An electron and a repulsive charge in a spherical cavity: hypervirial bounds

In effective atomic units, H = −½∇² + 1/r acts in the 3D continuum region r < 0.5, with ψ = 0 at r = 0.5. Use moments of the density to locate E, the lowest level with ℓ = 0, and its force on the wall at r = R = 0.5, meaning −∂E/∂R at fixed potential. Levels are counted within that sector.

Bounds, including intermediate ones, are rounded outwards (lower ones down, upper ones up), and the e at which the search starts is rounded down. Gaps come from the printed numbers.

With r = ½x and e = ½E, u = r × (radial function) obeys −u″ + Qu = eu, where Q = 1/x. Let ∫u² dx = 1 and w = u′(1)². For g(0) = 0, the commutator with g∂ + ∂g gives ⟨Dg⟩ = g(1)w, where Dg = ½g‴ + 2(e − Q)g′ − Q′g. So
  g = x: w = 2e − ⟨1/x⟩
  g = x²: w = 4e⟨x⟩ − 3
  g = x³: w = 6e⟨x²⟩ + 3 − 5⟨x⟩
  g = x⁴: w = 8e⟨x³⟩ + 12⟨x⟩ − 7⟨x²⟩
  g = x⁵: w = 10e⟨x⁴⟩ + 30⟨x²⟩ − 9⟨x³⟩
  g = x⁶: w = 12e⟨x⁵⟩ + 60⟨x³⟩ − 11⟨x⁴⟩
  g = x⁷: w = 14e⟨x⁶⟩ + 105⟨x⁴⟩ − 13⟨x⁵⟩
  g = x⁸: w = 16e⟨x⁷⟩ + 168⟨x⁵⟩ − 15⟨x⁶⟩
If Dg > 0 inside and g(1) ≤ 0, the two sides have opposite signs, so no level has that e. Dg is linear in e, so checking two energies excludes all between. The windows below are placed knowing the levels, from local-energy bounds.

Since 1/r ≥ 2, and the lowest level without it is at least 19.73, E ≥ 21.73. The search therefore starts at e = 10.

g = −11x² − 2x³ − 4x⁴ + 132x⁵ − 221x⁶ + 135x⁷ − 29x⁸ has g(1) = 0 and
  x·Dg = e(−44x² − 12x³ − 32x⁴ + 1320x⁵ − 2652x⁶ + 1890x⁷ − 464x⁸) + 27x − 38x² + 3988x³ − 14448x⁴ + 16606x⁵ − 6627x⁶ + 435x⁷.
At e = 10 that is 27x − 478x² + 3868x³ − 14768x⁴ + 29806x⁵ − 33147x⁶ + 19335x⁷ − 4640x⁸, which stays above 0.17x on 0 < x < 1, coming closest near x = 0.65.
At e = 10.5 that is 27x − 500x² + 3862x³ − 14784x⁴ + 30466x⁵ − 34473x⁶ + 20280x⁷ − 4872x⁸, which stays above 0.12x on 0 < x < 1, coming closest near x = 0.48.
This excludes 10 ≤ e ≤ 10.5.

g = −x − 10x² + 7x³ + 171x⁴ − 435x⁵ + 383x⁶ − 115x⁷ has g(1) = 0 and
  x·Dg = e(−2x − 40x² + 42x³ + 1368x⁴ − 4350x⁵ + 4596x⁶ − 1610x⁷) + 1 + 51x + 2017x² − 14247x³ + 26895x⁴ − 16288x⁵ + 1495x⁶.
At e = 20 that is 1 + 11x + 1217x² − 13407x³ + 54255x⁴ − 103288x⁵ + 93415x⁶ − 32200x⁷, which stays above 0.9 on 0 < x < 1, coming closest near x = 0.
At e = 26 that is 1 − x + 977x² − 13155x³ + 62463x⁴ − 129388x⁵ + 120991x⁶ − 41860x⁷, which stays above 0.29 on 0 < x < 1, coming closest near x = 0.21.
This excludes 20 ≤ e ≤ 26.

Local-energy bounds show that the lowest level is the only one between e = 10.5 and 20, with the next Δ ≈ 30.3 higher. For each degree of g, linear programs extend chains of excluded windows inwards from those two values until the steps become small, each aimed part of the way to the known level and checked exactly. On what is left, any g with g(1) = 1 puts w between the extremes of Dg.
degree | new windows | e ≥ | e ≤ | gap/Δ | w ≥ | w ≤ | seconds
4 | 0 | 10.5 | 20.0 | 0.31 | 8 | 38 | 0.06
6 | 0 | 10.5 | 20.0 | 0.31 | 15 | 38 | 0.08
8 | 16 | 11.3 | 12.5 | 0.040 | 19.2 | 22.6 | 0.3
10 | 24 | 11.85 | 12.27 | 0.014 | 20.8 | 22.3 | 0.6
12 | 11 | 11.98 | 12.27 | 0.0096 | 21.28 | 22.21 | 0.4
14 | 4 | 11.99 | 12.27 | 0.0092 | 21.32 | 22.20 | 0.3
16 | 4 | 12.00 | 12.26 | 0.0086 | 21.35 | 22.19 | 0.4
The best of these give 24.00 ≤ E ≤ 24.52, and the force w/(2R³) = w/0.25 lies between 85.4 and 88.8.

The eigenfunction has e ≈ 12.26, ⟨1/x⟩ ≈ 2.337, ⟨x⟩ ≈ 0.5135 and ⟨x²⟩ ≈ 0.2957 (uncertified), so the first relation reads w ≈ 24.52 − 2.34 ≈ 22.2.